A two-electron GaAs quantum dot in a magnetic field

Two electrons move in a continuous plane with ħω₀ = 0.5 meV of parabolic confinement and a perpendicular field of 0.6 T. GaAs is modelled by one band with m* = 0.067, dielectric constant 12.4 and |g*| = 0.44, taking 1 hartree = 27211.4 meV and μ_B = 0.057884 meV/T as exact. Is the ground state a singlet or a triplet?

Bounds on ε, on energies and on the fields at which levels change order are rounded outwards (lower ones down, upper ones up). Percentages come from the printed bounds.

In meV, ½ħω_c = 0.057884 × 0.6/0.067 = 0.518364, ħω = √(0.5² + 0.518364²) = 0.720209, and the effective hartree is 27211.4 × 0.067/12.4² = 11.8572. So the relative motion is p² + r²/4 + λ/r with λ = √(11.8572/0.720209) = 4.05753. If λ/r raises its lowest level of angular momentum m by ε, the energy is 0.720209(2 + m + ε) − 0.518364m, less 0.44 × 0.057884 × 0.6 = 0.015281 for the triplets of odd m. Only m ≥ 0 can win.

In the free state, Bazley gives ε ≥ min(λ/⟨r⟩, 2), and first order ε ≤ λ⟨r⟩/(2m + 1). The tangent 1/r ≥ 3/2a − r²/2a³ leaves an oscillator.
m | ⟨r⟩ | Bazley | a | tangent | first order
0 | √(π/2) | 2.000 | 2.2 | 2.7665 + 1(√0.2379 − 1), so 2.254 | 5.086
1 | (3/2)√(π/2) | 2.000 | 2.4 | 2.5360 + 2(√0.4130 − 1), so 1.821 | 2.543
2 | (15/8)√(π/2) | 1.726 | 2.8 | 2.1737 + 3(√0.6303 − 1), so 1.555 | 1.908
3 | (35/16)√(π/2) | 1.479 | 3.1 | 1.9633 + 4(√0.7276 − 1), so 1.375 | 1.590

Now let f be that state times n powers of r. Rayleigh–Ritz gives upper bounds, and the inner projection λ/r ≥ λ|g⟩⟨g|r|g⟩⁻¹⟨g|, on the functions g = (free Hamiltonian − energy)f, gives lower ones.
m | at λ = 0 | simple bounds | n = 8
0 | 1.440 | [3.063, 5.104] | [3.51208, 3.51209]
1 | 1.627 | [3.067, 3.459] | [3.17236, 3.17237]
2 | 1.844 | [3.087, 3.219] | [3.10480, 3.10481]
3 | 2.031 | [3.095, 3.176] | [3.11588, 3.11589]
The tangent at a = 3.4 puts m = 4 above 3.128 even with the Zeeman term, and rises by about 0.12 for each further m. So the ground state is the m = 2 singlet, with the m = 3 triplet 0.01107 to 0.01109 meV higher. Of the listed m, the simple bounds would leave m = 0, 1, 2 and 3 open.

The first five m have these energies at other fields, where a higher m may lie lower.
B (T) | ħω | λ | m = 0 | m = 1 | m = 2 | m = 3 | m = 4
0 | √(0.25 + 0²) = 0.5000 | 4.870 | [2.635, 2.636] | [2.754, 2.755] | [3.034, 3.035] | [3.395, 3.396] | [3.798, 3.799]
0.15 | √(0.25 + 0.1296²) = 0.5165 | 4.791 | [2.703, 2.704] | [2.694, 2.695] | [2.860, 2.861] | [3.100, 3.101] | [3.392, 3.393]
0.3 | √(0.25 + 0.2592²) = 0.5632 | 4.588 | [2.893, 2.894] | [2.765, 2.766] | [2.838, 2.839] | [2.984, 2.985] | [3.191, 3.192]
0.9 | √(0.25 + 0.7775²) = 0.9244 | 3.581 | [4.282, 4.283] | [3.752, 3.753] | [3.583, 3.584] | [3.503, 3.504] | [3.534, 3.535]
1.2 | √(0.25 + 1.037²) = 1.151 | 3.210 | [5.103, 5.104] | [4.397, 4.398] | [4.150, 4.151] | [4.000, 4.001] | [3.988, 3.989]
1.8 | √(0.25 + 1.5551²) = 1.6335 | 2.694 | [6.769, 6.770] | [5.743, 5.744] | [5.373, 5.374] | [5.118, 5.119] | [5.051, 5.052]

These selected pairs of levels provably change order:
m | n | between (T) | width/upper end | time
0 and 1 | 2 | not resolved | – | –
0 and 1 | 3 | 0.1341 and 0.1418 | 5.4% | 0.25 s
0 and 1 | 4 | 0.13887 and 0.13889 | 0.014% | 0.21 s
1 and 3 | 8 | 0.52792 and 0.52793 | 0.0019% | 0.23 s
1 and 2 | 8 | 0.44131 and 0.44132 | 0.0023% | 0.24 s